Bounds on the charge gap of p-divinylbenzene in the Pariser–Parr–Pople model

The molecule is C₁₀H₁₀, with the SMILES C=Cc1ccc(C=C)cc1. Its 10 carbons, numbered in that order, have one π orbital each, and the 10 bonds are 1–2–…–8, 9–10, 3–10 and 6–9. The Hamiltonian is H = −Σ tᵢⱼhᵢⱼ + U Σ nᵢ↑nᵢ↓ + Σ Vᵢⱼ(nᵢ − 1)(nⱼ − 1), where hᵢⱼ = Σσ (c†ᵢσ cⱼσ + h.c.) hops along a bond. The hopping tᵢⱼ is 2.6 eV on 1–2 and 7–8, 2.2 eV on 2–3 and 6–7, and 2.4 eV on the other bonds, with U = 11.26 eV. The geometry is idealized as flat, with bonds of 1.4 Å, regular rings, radial bonds from the rings and 120° angles in the chains; 1–2–3–4 and 9–6–7–8 are trans. The last sum has each pair of atoms once. At r Å apart, Vᵢⱼ is Ohno's form U/√(1 + (Ur/14.4)²) rounded to 0.01 eV, which at the shortest distances gives 7.59 eV at 1.40 Å, 5.25 eV at 2.425 Å and 4.68 eV at 2.80 Å.

E(N) is the lowest energy of this finite lattice model with N π electrons and any spin. We bound Δ = E(11) + E(9) − 2E(10), the model's ionization energy less its electron affinity.

Bounds are rounded outwards (lower ones down, upper ones up). Differences and percentages come from the printed numbers.

The Hückel levels are ±5.2549, ±3.9599, ±2.5644, ±2.4000 and ±1.4594 eV, so 10 free electrons close a shell below a gap of 2.9188 eV. Atom by atom, the frontier orbitals are (0.45, 0.25, −0.36, −0.23, 0.23, 0.36, −0.25, −0.45, 0.23, −0.23) at −1.4594 eV and (0.45, −0.25, −0.36, 0.23, 0.23, −0.36, −0.25, 0.45, 0.23, 0.23) at 1.4594 eV. The interaction alone is least for occupations such as 1111111110, 1111111111 and 2111111111, with 9, 10 and 11 electrons. The graph is bipartite, so particle–hole symmetry gives E(11) = E(9) + 11.26 eV.

energy | N = 9 | N = 10 | N = 11 | second difference
free electrons | −29.8178 | −31.2772 | −29.8178 | 2.9188
least interaction energy | 0 | 0 | 11.26 | 11.26
best determinant found (upper bounds) | −22.681 | −21.258 | −11.421 | 8.414
Lanczos vector (upper bounds) | −23.878 | −22.696 | −12.618 | 8.896

The Lanczos vectors have spins 1/2, 0 and 1/2. To prove Δ > 0, lower bounds on E(9) and E(11) must add up to more than 2×(−22.696) = −45.392 eV. For each N we minimize ⟨H⟩ over moments for which ⟨A†B⟩ is a positive semidefinite matrix and ⟨A†(Σnᵢ − N)⟩ = 0, averaging over the symmetry (1↔8, 2↔7, 3↔6, 4↔9, 5↔10), and verify the dual solution in interval arithmetic. For N = 9 and 11 every multiplet has a member with total Sᶻ = ½, so that is fixed too. Rung 0 draws A and B from 1, cᵢσ, nᵢ, nᵢ↑nᵢ↓, cᵢ↑cᵢ↓ and the spins Sᵢ, and each later rung adds a family, all together with adjoints, spin-rotated images and i ↔ j.

rung | added | most moments | seconds | E(9) ≥ | E(10) ≥ | E(11) ≥ | Δ ≥ | Δ ≤
0 | – | 325 | 0.6 | −31.710 | −31.278 | −20.450 | −6.768 | 26.060
1 | nᵢ↓cᵢ↑ on the 10 atoms | 465 | 0.8 | −28.299 | −26.425 | −17.039 | 0.054 | 16.354
2 | c†ᵢσ cⱼσ′ and cᵢσ cⱼσ′ on the 10 bonds | 1235 | 7.8 | −25.306 | −23.685 | −14.046 | 6.040 | 10.874
3 | Sᶻᵢcⱼ↑ + S⁻ᵢcⱼ↓ on the 10 bonds | 1697 | 14 | −25.035 | −23.474 | −13.775 | 6.582 | 10.452
4 | nᵢcⱼ↑ on the 10 bonds | 2447 | 35 | −24.653 | −23.167 | −13.393 | 7.346 | 9.838
5 | c†ⱼ↓cᵢ↑cᵢ↓ on the 10 bonds | 3449 | 80 | −24.520 | −23.060 | −13.260 | 7.612 | 9.624

Rung 1 is the first to prove Δ > 0. By the last, 10 electrons are favoured over both 9 and 11 for every chemical potential between −22.696 + 24.520 = 1.824 and −13.260 + 22.696 = 9.436 eV. From rung 2 on, the interaction provably widens the free gap of 2.9188 eV. The last brackets on the three energies are 0.642, 0.364 and 0.642 eV wide, which makes that on Δ 2.012 eV wide, or 23% of the trial states' |Δ|.

Rung 4 gives these bounds when it is told less about the sector.

rung 4 with | E(9) ≥ | E(10) ≥ | E(11) ≥ | Δ ≥ | Δ ≤
no condition on Sᶻ | −24.940 | −23.167 | −13.680 | 6.772 | 9.838
only ⟨Σnᵢ⟩ = N | −24.940 | −23.167 | −13.680 | 6.772 | 9.838

These are some of the last rung's uncertified moments, with the symmetry-averaged trial states' in brackets.

moment | N = 9 | N = 10 | N = 11
⟨n₁⟩ | 0.803 (0.790) | 1.000 (1.000) | 1.197 (1.210)
⟨n₂⟩ | 0.973 (0.975) | 1.000 (1.000) | 1.027 (1.025)
⟨n₃⟩ | 0.883 (0.862) | 1.000 (1.000) | 1.117 (1.138)
⟨n₄⟩ | 0.908 (0.920) | 1.000 (1.000) | 1.092 (1.080)
⟨n₅⟩ | 0.933 (0.953) | 1.000 (1.000) | 1.067 (1.047)
Σ⟨nᵢ↑nᵢ↓⟩ | 1.444 (1.548) | 1.856 (1.918) | 2.444 (2.548)